CH₃ torsion in 3-methoxythiophene: the A–E splitting

The CH₃ group of 3-methoxythiophene (SMILES COc1ccsc1), with the dihedral C(also bonded to H and S)–C–O–C near 170°, turns about its C–O bond. In cm⁻¹, on 2π-periodic functions,

H = −5.36 d²/dφ² + V, V = 1114(1 − cos 3φ)/2 − 270(1 − cos 6φ)/2.

V was fitted to MP2/def2-TZVP energies along a relaxed scan, and F = 5.36 comes from the reduced moment of inertia; the rounded numbers define H.

H mixes the waves exp(imφ) only within a class of m modulo 3. Let E_A and E_E be the lowest levels for m ≡ 0 and m ≡ 1, and bound δ = E_E − E_A. All claims are about this model, not about experiment.

Bounds, including derived ones, are rounded outwards (lower ones down, upper ones up). Widths, ratios and the difference of two Ritz values come from the printed numbers.

With c = cos 3φ, V = 287 − 557c + 270c² ≥ 0. The positive function exp(bc) has local energy Hψ/ψ = V + 48.24(bc − b²(1 − c²)). At b = 1 that is 238.76 − 508.76c + 318.24c², least at c = 0.799, so by Barta's inequality both levels are at least 35.4.

In plane waves the diagonal is 5.36m² + 422, and m is coupled to m ± 3 by −278.5 and to m ± 6 by 67.5. For E_E keep the 5 waves m = −5, −2, 1, 4, 7, whose diagonal entries are 556, 443.44, 427.36, 507.76, 684.64. The lowest eigenvector of this block is about (0.235, 0.583, 0.668, 0.387, 0.100), and gives E_E ≤ 56.85.

Since V ≥ 0 and E_E ≤ 56.9, on the omitted waves H − E_E is at least the diagonal matrix 5.36m² − 56.9, which is 286.14 at m = −8, 479.1 at m = 10, 591.66 at m = −11 and 848.94 at m = 13, and larger beyond. Eliminating them (a Schur complement) therefore takes at most Σₘ H_am H_mb/(5.36m² − 56.9) from the block, as a matrix in a and b. The corners lose 278.5²/286.14 + 67.5²/591.66 = 278.76 at m = −5 and 278.5²/479.1 + 67.5²/848.94 = 167.26 at m = 7; the off-diagonal entries beside them lose −65.7 and −39.2, and the diagonal loses 15.9 at m = −2 and 9.51 at m = 4. With 49.87 subtracted from its diagonal, the lowered block has the positive pivots 227.4, 178.5, 97.67, 25.25, 0.093. So E_E ≥ 49.87.

Keeping more waves of least |m| in each class gives:

waves | E_A | E_E | δ | width/final δ | time
1 | ≤ 422.0 | ≤ 427.4 | no bound | – | 2 ms
3 | [−308, 82] | [−1197, 86] | [−1279, 394] | 2.0×10⁷ | 10 ms
5 | [54.37, 56.03] | [49.87, 56.85] | [−6.2, 2.5] | 100000 | 20 ms
7 | [55.46, 55.60] | [55.477, 55.577] | [−0.13, 0.12] | 2900 | 30 ms
9 | [55.502, 55.518] | [55.499, 55.524] | [−0.019, 0.022] | 480 | 60 ms
11 | [55.506854, 55.506874] | [55.50688, 55.50712] | [0.00000, 0.00027] | 3.2 | 70 ms
13 | [55.506857, 55.506870] | [55.506942, 55.506956] | [7.2×10⁻⁵, 9.9×10⁻⁵] | 0.32 | 70 ms
15 | [55.50685893, 55.50685907] | [55.50694451, 55.50694499] | [8.544×10⁻⁵, 8.606×10⁻⁵] | 0.0072 | 100 ms
17 | [55.5068589545, 55.5068589563] | [55.50694458066, 55.50694458159] | [8.56243×10⁻⁵, 8.56271×10⁻⁵] | 3.3×10⁻⁵ | 200 ms

With 1 wave the omitted floor, 48.24 at |m| = 3, is not above the rounded upper bound 422, so E_A has no Schur bound. Barta's bound misses E_A by 20, or 230000 times δ, and the Schur bound overtakes it with 5 waves. The two levels' brackets separate with 11 waves. The difference of two Ritz values is no bound: with 11 waves it is 0.00025. For 3-methoxythiophene the splitting is 2.5669 to 2.5671 MHz, 1.60×10⁻⁵ of the free rotor's value 5.36 cm⁻¹.

Changing one thing at a time:

change | waves | E_A | δ | lower end/8.56243×10⁻⁵
CD₃ (F = 2.75) | 23 | [36.603, 36.604] | [1.371×10⁻⁷, 1.372×10⁻⁷] | 0.00160
CT₃ (F = 1.89) | 27 | [28.943, 28.944] | [1.354×10⁻⁹, 1.355×10⁻⁹] | 1.58×10⁻⁵
cos 6φ term dropped | 19 | [112.80, 112.81] | [1.04045×10⁻⁵, 1.04046×10⁻⁵] | 0.122
coefficient 1114 lowered to 950 | 17 | [41.132, 41.133] | [0.0003546, 0.0003547] | 4.14
coefficient 1114 raised to 1300 | 19 | [69.614, 69.615] | [1.899×10⁻⁵, 1.900×10⁻⁵] | 0.222

Without the term in cos 6φ H is Mathieu's operator with q = 1114/48.24 ≈ 23.0929. The deep-well formula 289.44·√(2/π)·q^(3/4)·exp(−4√q) gives 1.092×10⁻⁵, which is 1.05 times the certified 1.04045×10⁻⁵.

Gaps and ratios use the printed bounds unless stated. Intermediate decimals and uncertified values are each rounded from full precision. The final splitting is the row with 17 waves.